Consistent marginals for the spin-3/2 XXZ chain with rhombic anisotropy

Each site n ∈ ℤ has a spin Sₙ of length 3/2 (ħ = 1), and

H = Σₙ [SˣₙSˣₙ₊₁ + SʸₙSʸₙ₊₁ + 1.5 SᶻₙSᶻₙ₊₁ − 0.5 [(Sˣₙ)² − (Sʸₙ)²]].

Bound the ground-state energy per site, e, by requiring a cluster's density matrix to look translation invariant.

Gaps and percentages come from the printed, rounded numbers, unless stated otherwise.

On S₁S₂S₃, sharing each term equally among its copies gives

K = (1/2) (Sˣ₁Sˣ₂ + Sʸ₁Sʸ₂ + Sˣ₂Sˣ₃ + Sʸ₂Sʸ₃) + (3/4) (Sᶻ₁Sᶻ₂ + Sᶻ₂Sᶻ₃) − (1/6) [(Sˣ₁)² − (Sʸ₁)² + (Sˣ₂)² − (Sʸ₂)² + (Sˣ₃)² − (Sʸ₃)²],

whose translates add up to H. The sectors of K begin at −4.02644 for even parity of the number of steps down from all spins up and −4.02644 for odd. So e ≥ −4.0265 (bounds are verified and rounded outwards). Averaged over translations, the true state has the same reduced density matrix (marginal) on S₁S₂ and S₂S₃, and minimizing ⟨K⟩ under that condition raises the bound to −3.9678. To see what matters, each row below requires one more operator to have the same mean on all its copies in the cluster. Each was picked for its gain and simplicity, from up to 13 tried at that step.

operator | copies' means in the previous optimal density matrix | e ≥ | part of the full gain so far
(Sˣₙ)² − (Sʸₙ)² | 0.83, 0.52, 0.83 | −3.9964 | 51%
(Sᶻₙ)² | 1.87, 1.73, 1.87 | −3.9686 | 99%

The multipliers of these conditions add terms that cancel between translates. Rounded, they give the certificate

K′ = 0.5 (Sˣ₁Sˣ₂ + Sʸ₁Sʸ₂) + 0.5 (Sˣ₂Sˣ₃ + Sʸ₂Sʸ₃) + 0.75 Sᶻ₁Sᶻ₂ + 0.75 Sᶻ₂Sᶻ₃ − 0.05 [(Sˣ₁)² − (Sʸ₁)²] − 0.4 [(Sˣ₂)² − (Sʸ₂)²] − 0.05 [(Sˣ₃)² − (Sʸ₃)²] + 0.15 (Sᶻ₁)² − 0.3 (Sᶻ₂)² + 0.15 (Sᶻ₃)².

The sectors of K′ begin at −3.9692 for even parity and −3.9692 for odd. So e ≥ −3.9692. The last row's −3.9686 uses the multipliers before rounding, and the full −3.9678 uses all the conditions, in separate certificates.

On S₁…S₄, equal shares give −3.9911, and equal marginals on S₁S₂S₃ and S₂S₃S₄ give −3.9044.

operator | copies' means in the previous optimal density matrix | e ≥ | part of the full gain so far | lost if only this row is dropped (from unrounded values)
(Sˣₙ)²(Sˣₙ₊₁)² | 2.28, 1.97, 2.28 | −3.9617 | 34% | under 0.1%
(Sᶻₙ)²(Sᶻₙ₊₁)² | 3.68, 3.38, 3.68 | −3.9198 | 82% | under 0.1%
(Sˣₙ)² − (Sʸₙ)² | 0.81, 0.61, 0.61, 0.81 | −3.9087 | 95% | 12%
SʸₙSʸₙ₊₁ | −0.346, −0.327, −0.346 | −3.9071 | 97% | 5%
(Sᶻₙ)² | 1.776, 1.762, 1.762, 1.776 | −3.9046 | 99.8% | 3%

Rounded, the multipliers of these conditions give

K″ = 0.35 (Sˣ₁Sˣ₂ + Sʸ₁Sʸ₂) + 0.3 (Sˣ₂Sˣ₃ + Sʸ₂Sʸ₃) + 0.35 (Sˣ₃Sˣ₄ + Sʸ₃Sʸ₄) + 0.5 Sᶻ₁Sᶻ₂ + 0.5 Sᶻ₂Sᶻ₃ + 0.5 Sᶻ₃Sᶻ₄ − 0.25 [(Sˣ₂)² − (Sʸ₂)²] − 0.25 [(Sˣ₃)² − (Sʸ₃)²] − 0.25 Sʸ₁Sʸ₂ + 0.5 Sʸ₂Sʸ₃ − 0.25 Sʸ₃Sʸ₄ + 0.2 (Sᶻ₁)² − 0.2 (Sᶻ₂)² − 0.2 (Sᶻ₃)² + 0.2 (Sᶻ₄)².

The multiplier of (Sˣₙ)²(Sˣₙ₊₁)² rounds to zero. The multiplier of (Sᶻₙ)²(Sᶻₙ₊₁)² rounds to zero. The sectors of K″ begin at −3.91061 for even parity and −3.853 for odd. So e ≥ −3.9107. The last row's −3.9046 uses the multipliers before rounding, and the full −3.9044 uses all the conditions, in separate certificates.

Matrix-product states of bond dimension χ give e ≤ −3.780 (χ = 2), −3.808 (χ = 4) and −3.811 (χ = 8 to 32). The best product state found has −3.458, so the correlation energy is about 0.353. The table's three lower bounds impose no condition, equal means for the terms of H, and equal marginals. The gap from the third to −3.811 is given relative to the correlation energy.

cluster | states | no condition | terms of H | marginals | gap | time
S₁S₂ | 16 | −4.629 | −4.629 | −4.629 | 232% | 0.5 s
S₁S₂S₃ | 64 | −4.0265 | −3.9964 | −3.9678 | 44% | 0.04 s
S₁…S₄ | 256 | −3.9911 | −3.9071 | −3.9044 | 26% | 0.9 s

Hence −3.9044 ≤ e ≤ −3.811. The lower bound comes from the marginals on S₁…S₄, by a separate certificate that is not printed. On S₁…S₄, operators outside H close 3% of the gap left at −3.9071.

uncertified mean | optimum on 3 spins | on 4 | trial state
SˣₙSˣₙ₊₁ + SʸₙSʸₙ₊₁ | −1.332 | −1.235 | −0.811
SᶻₙSᶻₙ₊₁ | −1.512 | −1.561 | −1.847
(Sˣₙ)² − (Sʸₙ)² | 0.734 | 0.656 | 0.459
(Sᶻₙ)² | 1.725 | 1.764 | 1.976

The optimum has entropy 1.00 bits on S₁S₂S₃ but 1.78 on S₁S₂, a drop that no translation-invariant state can have. On S₁…S₄ the drop is 1.7 bits.

With coefficient g on O = (Sˣₙ)² − (Sʸₙ)², equal marginals within S₁S₂S₃ and freshly optimized trial states with χ ≤ 16 give:

g | e ≥ | e ≤ | product state | gap | ⟨O⟩ at the optimum | in the trial state
−0.25 | −3.820 | −3.726 | −3.396 | 28% | 0.449 | 0.222
−0.5 | −3.9678 | −3.811 | −3.458 | 44% | 0.734 | 0.459
−0.75 | −4.185 | −3.961 | −3.561 | 56% | 0.994 | 0.782
−1 | −4.460 | −4.266 | −3.833 | 45% | 1.196 | 1.380
−1.5 | −5.126 | −5.001 | −4.659 | 37% | 1.433 | 1.533